Be³⁺ in a spherical cavity with a Robin wall: local-energy bounds

In atomic units, H = −½∇² − 4/r acts in the 3D continuum region r < 0.5, with ∂ψ/∂r = −½ψ at r = 0.5. Bound E, the lowest level with ℓ = 3, from both sides. Levels are counted within that sector.

Bounds are rounded outwards (lower ones down, upper ones up). Gaps come from the printed numbers.

Put r = ½x and write the radial function as r³ f(x). On 0 < x < 1,
  Hf = [−2x f″ − 16f′ − 8f]/x.
The boundary condition is f′(1) = −(13/4)f(1). If f > 0 inside, E lies between the extremes of the local energy e = Hf/f (Barta). For e to stay finite, f needs f′(0) = −½f(0) (the cusp).

For f = a₀ + a₁x + a₂x² that means a₀ + 2a₁ = 0 and 13a₀ + 17a₁ + 21a₂ = 0, so f = 14 − 7x − 3x². Then e = (164 + 24x)/(14 − 7x − 3x²), which is least at x = 0 and greatest at x = 1, so 82/7 ≤ E ≤ 47.

Degree 3 allows:
  f = 20 − 10x − 15x² + 9x³,
  f′ = −10 − 30x + 27x²,
  f″ = −30 + 54x,
  x·Hf = 620x − 420x² − 72x³,
  e = (620 − 420x − 72x²)/(20 − 10x − 15x² + 9x³).
Expand both polynomials in x^j(1 − x)^(3 − j):
j | numerator | denominator | ratio
0 | 620 | 20 | 31.00
1 | 1440 | 50 | 28.80
2 | 948 | 25 | 37.92
3 | 128 | 4 | 32.00
The denominators are positive, so f has no other zero and e is a weighted mean of the ratios. Rows 1 and 2 prove 28.80 ≤ E ≤ 37.92. Subdivision sharpens that to 30.51 ≤ E ≤ 34.09, with e least near x = 0.19.

Degree 7 does better:
  f = 186 − 93x − 152x² + 71x³ + 56x⁴ − 32x⁵ − 3x⁶ + 3x⁷,
  f′ = −93 − 304x + 213x² + 224x³ − 160x⁴ − 18x⁵ + 21x⁶,
  f″ = −304 + 426x + 672x² − 640x³ − 90x⁴ + 126x⁵,
  x·Hf = 6216x − 3044x² − 5496x³ + 3392x⁴ + 724x⁵ − 564x⁶ − 24x⁷,
  e = (6216 − 3044x − 5496x² + 3392x³ + 724x⁴ − 564x⁵ − 24x⁶)/(186 − 93x − 152x² + 71x³ + 56x⁴ − 32x⁵ − 3x⁶ + 3x⁷).
Expand both polynomials in x^j(1 − x)^(7 − j):
j | numerator | denominator | ratio
0 | 6216 | 186 | 33.4194
1 | 40468 | 1209 | 33.4723
2 | 106776 | 3196 | 33.4093
3 | 147812 | 4426 | 33.3963
4 | 116012 | 3470 | 33.4329
5 | 51876 | 1553 | 33.4037
6 | 12356 | 369 | 33.4851
7 | 1204 | 36 | 33.4444
Rows 3 and 6, rounded outwards, prove 33.3962 ≤ E ≤ 33.4851. Subdivision sharpens that to 33.4177 ≤ E ≤ 33.4548, with e least near x = 0.51.

The next level in the sector is Δ ≈ 101 higher. Polynomials fitted to flatten e about a numerical solution's energy, checked exactly, give:
degree | lower | upper | gap/Δ | seconds
4 | 32.3 | 34.6 | 0.023 | 0.006
6 | 33.427 | 33.459 | 3.2e-4 | 0.008
8 | 33.44307 | 33.44336 | 2.9e-6 | 0.01
10 | 33.4432117 | 33.4432135 | 1.8e-8 | 0.02

At E ≈ 33.44 the eigenfunction's series begins 1 − 0.5x − 0.818x² + 0.388x³ + 0.276x⁴ − 0.126x⁵, and f/186 begins 1 − 0.5x − 0.817x² + 0.382x³ + 0.301x⁴ − 0.172x⁵. The printed f of degree 7 has ⟨r⟩ ≈ 0.4226, against 0.4226 for the eigenfunction (both uncertified). Its bounds are 3.7e-4 Δ apart, while its mean energy is only 1.1e-8 Δ above E (from unrounded values).

Local-energy bounds on the lowest level at four values of ℓ:
ℓ | lower | upper
0 | −12.28 | −12.27
1 | −0.36 | −0.35
2 | 14.37 | 14.38
3 | 33.44 | 33.45
So E lies above the lowest levels of ℓ = 0, 1 and 2.